Ground-state bootstrap of coupled anharmonic modes

On the whole of ℝ³, with ħ = 1, H = 0.25p_x² + 0.5p_y² + 0.5p_z² + V and
  V = −0.5(x² + y² + z²) + (x⁴ + y⁴ + z⁴) + 0.25(x²y² + y²z²) + x².
Bound the ground energy E₀ on both sides.

Bounds, including derived ones, are rounded outwards (lower ones down, upper ones up). Widths, growth factors and percentages come from the printed numbers, and keep two significant digits.

Expanded, V = x⁴ + 0.25x²y² + y⁴ + 0.25y²z² + z⁴ + 0.5x² − 0.5y² − 0.5z². The ground state is invariant under z → −z, y → −y and x → −x. The partial derivatives of V are
  V_x = 4x³ + 0.5xy² + x
  V_y = 0.5x²y + 4y³ + 0.5yz² − y
  V_z = 0.5y²z + 4z³ − z
Stationarity, ⟨[H, O]⟩ = 0, gives
  O = xp_x: ⟨p_x²⟩ = 8⟨x⁴⟩ + ⟨x²y²⟩ + 2⟨x²⟩
  O = yp_y: ⟨p_y²⟩ = 0.5⟨x²y²⟩ + 4⟨y⁴⟩ + 0.5⟨y²z²⟩ − ⟨y²⟩
  O = zp_z: ⟨p_z²⟩ = 0.5⟨y²z²⟩ + 4⟨z⁴⟩ − ⟨z²⟩
So E₀ = ⟨ε⟩, with ε = 3x⁴ + 0.75x²y² + 3y⁴ + 0.75y²z² + 3z⁴ + x² − y² − z².

Every state has ⟨O†O⟩ ≥ 0, and the ground state also has ⟨O†[H, O]⟩ ≥ 0, as O cannot lower its energy. For O = ∂_x + W, with a polynomial W, these are ⟨P⟩ ≥ 0 and ⟨N⟩ ≥ 0, where
  P = 2xV_x + W² − W_x, N = ½V_xx − 2WV_x + 0.25W_x² + 0.5W_y² + 0.5W_z², and likewise in the other variables, with their own ⟨p²⟩ from above as the first term of P.

From below:
  O = ∂_x + 2.1x: P₁ = 8x⁴ + x²y² + 6.41x² − 2.1
  O = ∂_y + 1.1y: P₂ = 0.5x²y² + 4y⁴ + 0.5y²z² + 0.21y² − 1.1
  O = ∂_z + 1.1z: P₃ = 0.5y²z² + 4z⁴ + 0.21z² − 1.1
  ε − 0.25P₁ − 0.5P₂ − 0.5P₃ = x⁴ + 0.25x²y² + y⁴ + 0.25y²z² + z⁴ − 0.6025x² − 1.105y² − 1.105z² + 1.625
This equals 1 + vᵀGv, where the positive pivots of G's Gaussian elimination show that it is a sum of squares:
  v = (z², y², x², 1), G = [1, 0.125, 0, −0.5525; 0.125, 1, 0.125, −0.5525; 0, 0.125, 1, −0.30125; −0.5525, −0.5525, −0.30125, 0.625], pivots ≈ 1.0, 0.98, 0.98, 0.024
Hence E₀ ≥ 1.

From above:
  O = ∂_x + 3.2x: N₄ = −25.6x⁴ − 3.2x²y² − 0.4x² + 0.25y² + 3.06
  O = ∂_y + 2.7y: N₅ = −2.7x²y² − 21.6y⁴ − 2.7y²z² + 0.25x² + 11.4y² + 0.25z² + 3.145
  O = ∂_z + 2.7z: N₆ = −2.7y²z² − 21.6z⁴ + 0.25y² + 11.4z² + 3.145
  −ε − 0.17N₄ − 0.17N₅ − 0.17N₆ = 1.352x⁴ + 0.253x²y² + 0.672y⁴ + 0.168y²z² + 0.672z⁴ − 0.9745x² − 1.023y² − 0.9805z² − 1.5895
This equals −2.4 + vᵀGv:
  v = (z², y², x², 1), G = [0.672, 0.084, 0, −0.49025; 0.084, 0.672, 0.1265, −0.5115; 0, 0.1265, 1.352, −0.48725; −0.49025, −0.5115, −0.48725, 0.8105], pivots ≈ 0.67, 0.66, 1.3, 0.025
Hence E₀ ≤ 2.4.

Give weight 1 to x, y and z and weight 2 to each momentum. Both conditions, for all O up to a total weight, and stationarity, for products of two such O, form a semidefinite program in the moments. Its least and greatest ⟨H⟩ bound E₀, and its duals are checked exactly. The width between the bounds is relative to the zero-point energy, E₀ − min V ≈ 1.71.

constraints | free moments | lower | upper | width | seconds
⟨V⟩ with position moments only | 9 | −0.1112 | none | — | 0.03
weight 2, without ⟨O†[H, O]⟩ ≥ 0 | 9 | 1.02 | none | — | 0.03
weight 2 (13 operators) | 9 | 1.02 | 2.38 | 0.80 | 0.05
weight 3 (32 operators) | 22 | 1.5909 | 1.680 | 0.052 | 0.1
weight 4 (71 operators) | 43 | 1.598191 | 1.6001 | 0.0011 | 0.4
weight 5 (140 operators) | 81 | 1.59823094 | 1.5982348 | 2.3×10⁻⁶ | 2
weight 6 (259 operators) | 137 | 1.59823108 | 1.59823112 | 2.3×10⁻⁸ | 14

Trial states give E₀ ≤ 1.59856 (Hartree product) and E₀ ≤ 1.59823109 (24 oscillator states a variable). The bootstrap's upper bound passes the first at weight 5.

With constraints left out at weight 4, each bound's distance from the opposite end of the best interval, [1.59823108, 1.59823109], grows by the factor in brackets:

restriction | lower | upper
no product of two momenta | 1.59788 (×8.8) | 1.6001 (×1.0)
no O above weight 2 mixes variables | 1.5953 (×73) | 1.614 (×8.4)
⟨O†O⟩ only without momenta | 1.16 (×11000) | 1.80 (×110)
⟨O†[H, O]⟩ ≥ 0 only to weight 3, stationarity kept | 1.5909 (×180) | 1.680 (×44)
no O of weight 4 acts on y | 1.5948 (×86) | 1.642 (×23)

The same constraints bound other means. The further columns are uncertified.

mean of | certified at weight 4 | a loose optimum at weight 2, without ⟨O†[H, O]⟩ ≥ 0 | Hartree product state
x² | [0.19487, 0.19510] | 0.24 | 0.20
y² | [0.3145, 0.3164] | 0.46 | 0.32
z² | [0.3187, 0.3207] | 0.47 | 0.32
x²y² | [0.06047, 0.06102] | 0.11 | 0.062
y²z² | [0.0984, 0.1002] | 0.22 | 0.10
x²z² | [0.06206, 0.06269] | 0.11 | 0.062
x⁴ | [0.10566, 0.10580] | 0.057 | 0.11
p_x² | [1.29627, 1.29679] | 1.05 | 1.30

The covariance of x² and y² is in [−0.00126, −0.00026], so they are anticorrelated. A Gaussian with variances 0.19, 0.3 and 0.3 gives E₀ ≤ 1.6424, above the best upper bound by 2.6% of the zero-point energy. The harmonic approximation min V + ½Σω, with min V ≈ −0.11111 and ω ≈ 0.7454, 1.2472, 1.4142, gives 1.59229, which is provably too low.